The Neumann gap of a hexomino

· · A ·
· B C D
E F · ·

With ∂ψ/∂n = 0 on the boundary of these 6 unit squares, the continuum −∇² has λ₁ = 0. Bound λ₂. How good are the upper bounds from its area and moments?

Bounds are rounded outwards (lower ones down, upper ones up). Widths and ratios come from the printed bounds.

Let m be the mean of ψ on a square. Over adjacent pairs, Σ(m − m′)² ≤ ∫|∇ψ|², and the variance within the squares is at most ∫|∇ψ|²/π². Adding the variances between and within them gives 1/λ₂ ≤ 1/a + 1/π², where a is the gap of the squares' graph Laplacian.

The graph is a tree. Join every pair of squares by its path. By Cauchy–Schwarz, 6/a is at most the largest total length of the paths through one link.

link | smaller side | sizes | each side's summed distances to it | total length
BC | BEF | 3, 3 | 3, 2 | 3×3 + 3×3 + 3×2 = 24
BF | EF | 2, 4 | 1, 5 | 2×4 + 4×1 + 2×5 = 22
EF | E | 1, 5 | 0, 9 | 5 + 9 = 14
AC | A | 1, 5 | 0, 7 | 5 + 7 = 12
CD | D | 1, 5 | 0, 7 | 5 + 7 = 12

So a ≥ 1/4 and λ₂ ≥ 0.243. The Laplacian has the diagonal (1, 2, 3, 1, 1, 2). With 0.324 taken off it, the pivots are 0.676, 1.68, 0.600, −0.991, 0.676, 0.0049. Only D's is negative, so a > 0.324 and λ₂ ≥ 0.313. From above, try a bilinear ψ with these corner values:

  ·   · −15 −13   ·
  ·   5  −6 −14 −20
 23  14   4 −15 −20
 22  19  16   ·   ·

Summed from A to F, ∫|∇ψ|² = (250 + 1204 + 1336 + 184 + 276 + 736)/6 = 1993/3, ∫ψ² = (5284 + 1252 + 2800 + 10804 + 13818 + 6676)/36 = 20317/18 and ∫ψ = 0. Without its mean, ψ gives λ₂ ≤ 0.589. On triangles of diameter h, Crouzeix–Raviart elements with Liu's correction, and conforming linear ones, give these lower and upper bounds:

h | edges | lower | upper | width/upper | time
1 | 43 | 0.399 | 0.597 | 33% | 9 ms
1/2 | 158 | 0.443 | 0.520 | 15% | 20 ms
1/4 | 604 | 0.463 | 0.494 | 6.3% | 30 ms
1/8 | 2360 | 0.472 | 0.484 | 2.5% | 0.1 s (also bounding λ₃ to λ₆)

From the picture's lower left corner, the centroid is (2, 4/3), the variances of x and y are 1 and 5/9, and their covariance is 5/12. So 3x + 2y, less its mean, gives λ₂ ≤ 0.802, which is 1.7 times the table's 0.484. The disc of equal area (Szegő–Weinberger) gives 1.8412²π/6 ≤ 1.78, or 3.7 times.